Ground-space overlaps and the gap of a 5-state chain with a matrix-product ground state

On an infinite chain with the states |0⟩, |1⟩, |2⟩, |3⟩, |4⟩, Ω has amplitudes ⋯A(s₁)A(s₂)⋯, where
A(0) = [[0,3,1], [1,0,0], [1,0,0]]
A(1) = [[0,0,0], [0,1,−3], [0,−1,−3]]
A(2) = [[0,2,−2], [2,0,0], [3,0,0]]
A(3) = [[1,0,0], [0,−2,−3], [0,2,−2]]
A(4) = [[2,0,0], [0,0,0], [0,2,3]]
In H = Σhᵢ, each h projects 2 adjacent sites on the kernel of their density matrix in Ω. Bound the bulk gap Δ.

All bounds are rounded outwards (lower ones down, upper ones up). Percentages come from the printed bounds.

The entries of A(s₁)A(s₂) give the 2-site states that occur in Ω:
(1,1): 4|00⟩ + 9|02⟩ − 2|22⟩ + |33⟩ + 2|34⟩ + 2|43⟩ + 4|44⟩
(1,2): 2|01⟩ − 4|03⟩ + 2|04⟩ + 4|21⟩ − 8|23⟩ − 4|24⟩ + 3|30⟩ + 2|32⟩ + 6|40⟩ + 4|42⟩
(1,3): −12|01⟩ − 11|03⟩ + 3|04⟩ − 2|23⟩ − 6|24⟩ + |30⟩ − 2|32⟩ + 2|40⟩ − 4|42⟩
(2,1): |03⟩ + 2|04⟩ − 2|10⟩ − 7|12⟩ + 2|23⟩ + 4|24⟩ − 5|30⟩ − 13|32⟩
(2,2): 3|00⟩ + 2|02⟩ + 4|11⟩ − 8|13⟩ − 6|14⟩ + 6|20⟩ + 4|22⟩ + |31⟩ − 2|33⟩ − 6|34⟩
(2,3): |00⟩ − 2|02⟩ + 6|11⟩ + 3|13⟩ − 9|14⟩ + 2|20⟩ − 4|22⟩ + 15|31⟩ + 12|33⟩ − 9|34⟩
(3,1): |03⟩ + 2|04⟩ − 4|10⟩ − 11|12⟩ + 3|23⟩ + 6|24⟩ − 2|32⟩ + 5|40⟩ + 13|42⟩
(3,2): 3|00⟩ + 2|02⟩ + 2|11⟩ − 4|13⟩ − 6|14⟩ + 9|20⟩ + 6|22⟩ + 4|31⟩ − 8|33⟩ − 4|34⟩ − |41⟩ + 2|43⟩ + 6|44⟩
(3,3): |00⟩ − 2|02⟩ + 12|11⟩ + 9|13⟩ − 9|14⟩ + 3|20⟩ − 6|22⟩ − 2|33⟩ − 6|34⟩ − 15|41⟩ − 12|43⟩ + 9|44⟩
They span 9 of 25 dimensions. Products of length 2 span all 3×3 matrices and 3 sites have exactly 9 zero-energy states. So on any longer stretch those differ only by their end indices, and Ω is the infinite chain's only one.

Lower bounds. Let εₘ be the least nonzero level of m consecutive terms with open ends. Terms more than 1 apart commute, so their products are ≥ 0, and ‖h‖ ≤ 1. Squaring the block and adding its translates, as Knabe did, then gives Δ ≥ (mεₘ − 1)/(m − 1), which no length below makes positive. A semidefinite program also looks for a γ for which H² − γH splits into positive m-term pieces and positive distant products, so Δ ≥ γ.
m | largest matrix | εₘ ≥ | unknowns in the program | γ | seconds
2 | 63 | 0.0901 | 72 | fails (≈ −0.49) | 0.05
3 | 313 | 0.1081 | – | not run | 0.07

The transfer map E(X) = ΣA(s)XA(s)ᵀ is [[5,13,−1,−1,5], [5,5,3,3,18], [7,−5,1,−3,15], [7,−5,−3,1,15], [10,9,5,5,22]] on X₁₁,X₂₂,X₂₃,X₃₂,X₃₃ and [[−2,−3,7,−3], [6,4,9,−5], [7,−3,−2,−3], [9,−5,6,4]] on X₁₂,X₁₃,X₂₁,X₃₁. From (x + 9)(x − 4)(x − 9)(x² − 4x + 85)(x⁴ − 30x³ − 202x² − 933x − 10436) = 0 its top eigenvalue is λ = 36.46, with left eigenvector L = [[1,0,0], [0,0.9388,0.3343], [0,0.3343,2.208]] and right R = [[1,0,0], [0,1.659,0.8749], [0,0.8749,2.329]]. The next in modulus is 9.22e^(±0.43πi), so the correlation length is 0.727.

Inner products of n-site ground states are entries of Eⁿ, here block by block:
E²: [[126,185,61,61,339], [272,222,94,94,601], [146,211,63,47,245], [146,211,47,63,245], [385,323,117,117,846]]; [[8,−12,−73,−12], [30,−4,30,−85], [−73,−12,8,−12], [30,−85,30,−4]]
E³: [[5799,5004,2002,2002,13248], [9796,9115,3211,3211,21398], [5005,4608,1634,1570,11568], [5005,4608,1570,1634,11568], [13638,13064,4580,4580,29861]]; [[−707,207,22,207], [−639,229,−396,−500], [22,207,−707,207], [−396,−500,−639,229]]
They fix δ = ‖G_XY G_YZ − G_XYZ‖, where G projects on the zero-energy states of adjacent stretches X, Y, Z. Following Fannes, Nachtergaele and Werner, cover the chain by blocks XY of m terms, s = |X| = |Z| sites apart. Each is at least εₘ(1 − G), and those projectors add up to an operator with gap at least 1 − 2δ. Averaging over the s placements gives Δ ≥ (s/m)εₘ(1 − 2δ):
2+1+2 sites: δ ≤ 0.816, no bound
2+2+2 sites: δ ≤ 0.172, Δ ≥ (2/3)·0.1081·0.656 ≥ 0.0472
Nachtergaele's martingale method instead sorts an excitation by the leftmost site Z at which it leaves the ground space. If YZ has n sites and m terms, X is infinite and δ√n < 1, then Δ ≥ εₘ(1 − δ√n)²/m:
∞+2+1 sites: δ ≤ 0.217, δ√3 ≤ 0.376, Δ ≥ 0.0901·0.624²/2 ≥ 0.0175
∞+3+1 sites: δ ≤ 0.0612, δ√4 ≤ 0.123, Δ ≥ 0.1081·0.877²/3 ≥ 0.0277

One site has density matrix [[0.087,0,0.040,0,0], [0,0.300,0,0.162,−0.257], [0.040,0,0.121,0,0], [0,0.162,0,0.200,−0.076], [0,−0.257,0,−0.076,0.292]]. A single mode Σₓe^(ikx)(Oₓ − ⟨O⟩)Ω is orthogonal to Ω, so Δ is at most its energy f/S, where f and S are the Fourier sums over all x of ⟨O₀†HOₓ⟩ and of the connected Cₓ = ⟨O₀†Oₓ⟩. Cₓ and S come from unrounded values. The 9 best distinct bounds from the |s⟩⟨t|, with k the best multiple of π/2 or π/3 for each O:
O | ⟨O⟩ | C₀, C₁, C₂ | f | k | S | Δ ≤
|1⟩⟨3| | 0.162 | 0.173, −0.0196, 0.00753 | 0.1984 − 0.02536 cos k | π | 0.2317 | 0.966
|2⟩⟨1| | 0 | 0.300, 0, −0.00488 | 0.3096 − 0.05020 cos k | 0 | 0.2934 | 0.885
|2⟩⟨3| | 0 | 0.200, −0.00534, −0.00225 | 0.2029 − 0.02897 cos k | 0 | 0.1861 | 0.935
|3⟩⟨0| | 0 | 0.0871, −0.00765, 0.00405 | 0.0648 + 0.00261 cos k | π | 0.109 | 0.571
|3⟩⟨1| | 0.162 | 0.274, −0.0196, 0.00753 | 0.251 − 0.00392 cos k | π | 0.333 | 0.766
|3⟩⟨3| | 0.200 | 0.160, 0.00795, 0.00444 | 0.1788 + 0.03601 cos k | π | 0.1600 | 0.893
|3⟩⟨4| | −0.0764 | 0.286, 0.0403, 0.00648 | 0.2071 + 0.01181 cos k | 0 | 0.3796 | 0.577
|4⟩⟨3| | −0.0764 | 0.194, 0.0403, 0.00648 | 0.2327 + 0.03441 cos k | 0 | 0.2874 | 0.930
|4⟩⟨4| | 0.292 | 0.207, −0.0149, 0.0155 | 0.2724 + 0.008751 cos k | π | 0.2745 | 0.961
Optimizing a plane wave of one tensor that replaces the A's on 1, 2, 3 sites (36, 180, 900 parameters, 5 s) gives Δ ≤ 0.158, 0.149, 0.147 at k = π.

So 0.0472 ≤ Δ ≤ 0.147, a width of 68% of the upper bound. Overlapping blocks reach 32% of the upper bound, and the martingale method 19%.